Frustrating spins 1 on a sawtooth chain of 3 triangles

All 7 sites have spin s = 1. H = Σ J Sᵢ·Sⱼ over 9 bonds:
J = 1 on 1–2, 2–3, 3–4, 4–5, 5–6, 6–7
J = x on 1–3, 3–5, 5–7
As x rises from 0, bound the first point x* at which the ground state's total spin changes.

Bounds are rounded outwards (lower ones down, upper ones up), and the intercepts and slopes of the states' lines are rounded up. Percentages come from the printed bounds.

Write H = A + xB. For x ≤ 0, Lieb–Mattis applies to the sublattices {1,3,5,7} and {2,4,6}, of spins 4×1 = 4 and 3×1 = 3, so S = 1. Let E be the lowest energy with S = 1, and F that of the other 7 sectors. Certified diagonalization (<0.1 s) gives, at x = 0:
S | multiplets | energy ≥ | slope ⟨B⟩ ≤
0 | 36 | −8.304 | 1.876
1 | 91 | −8.635 | 2.596
2 | 105 | −7.524 | 2.544
3 | 84 | −5.903 | 2.443
4 | 49 | −3.748 | 2.493
The 3 sectors left out have energy ≥ −1.075.

Split B into solvable pieces, with S(…) summing spins:
  0.5 S₃·S(1,5) ≥ −0.5×1×(2 + 1) = −1.5; likewise S₅·S(3,7)
  0.5 S₁·S₃ ≥ −0.5×1×(1 + 1) = −1; likewise S₅·S₇
Pairs in several pieces get their full J: 2×0.5 = 1 on 1–3, 3–5 (and pairs equivalent by symmetry). So B ≥ −2×1.5 − 2×1 = −5. By Weyl, F ≥ −8.304 − 5x while E's state at x = 0 gives E ≤ −8.634 + 2.596x, so x* ≥ 0.33/7.596 ≥ 0.0434.

E and F are concave, so they lie above their chords and below their states' lines ⟨A⟩ + x⟨B⟩. The spin holds while one of E's lines is under F's chords, and has changed once one of F's lines is under E's chords. A coarse scan first finds the spin changed at x = 0.5, so start there.
x = 0.5: E ≥ −7.441 with line −8.416 + 1.951x, and F ≥ −7.442 (S = 0) with line −8.188 + 1.494x.
  −8.416 + 1.951x minus F's chord is −0.112 at 0 and 0.0015 at 0.5, so x* ≥ 0.5×0.112/0.1135 ≥ 0.49.
x = 0.2: E ≥ −8.126 with line −8.621 + 2.48x, and F ≥ −7.938 (S = 0) with line −8.292 + 1.775x. That moves neither bound at this precision.
x = 0.4: E ≥ −7.652 with line −8.542 + 2.229x, and F ≥ −7.598 (S = 0) with line −8.243 + 1.616x. That moves neither bound at this precision.
x = 0.45: E ≥ −7.543 with line −8.492 + 2.112x, and F ≥ −7.519 (S = 0) with line −8.219 + 1.56x. That moves neither bound at this precision.
x = 0.48: E ≥ −7.4805 with line −8.4508 + 2.0216x, and F ≥ −7.4719 (S = 0) with line −8.2022 + 1.5217x.
  −8.416 + 1.951x minus F's chord is −0.00762 at 0.48 and 0.0015 at 0.5, so x* ≥ 0.48 + 0.02×0.00762/0.00912 ≥ 0.4967.
  −8.2022 + 1.5217x minus E's chord is 0.008716 at 0.48 and −0.00035 at 0.5, so x* ≤ 0.48 + 0.02×0.008716/0.009066 ≤ 0.4993.
x = 0.498: E ≥ −7.4447 with line −8.4198 + 1.9583x, and F ≥ −7.4447 (S = 0) with line −8.19 + 1.4969x.
  −8.4198 + 1.9583x minus F's chord is −0.007916 at 0.48 and 0.0001334 at 0.498, so x* ≥ 0.48 + 0.018×0.007916/0.0080494 ≥ 0.4977.
  −8.19 + 1.4969x minus E's chord is 0.0001562 at 0.498 and −0.00055 at 0.5, so x* ≤ 0.498 + 0.002×0.0001562/0.0007062 ≤ 0.4985.

So 0.4977 ≤ x* ≤ 0.4985. The width is 0.16% of the lower end, and Weyl's bound reached 8.7% of that end. To first order in x, S = 0 would cross at (−8.304 + 8.635)/(2.596 − 1.876) ≈ 0.460. Classical spins start to cant near 0.500. Further diagonalization finds a ground state with S = 0 at x = 0.5; S = 1 at x = 1, 1.5, 2, 3, 5 and 10.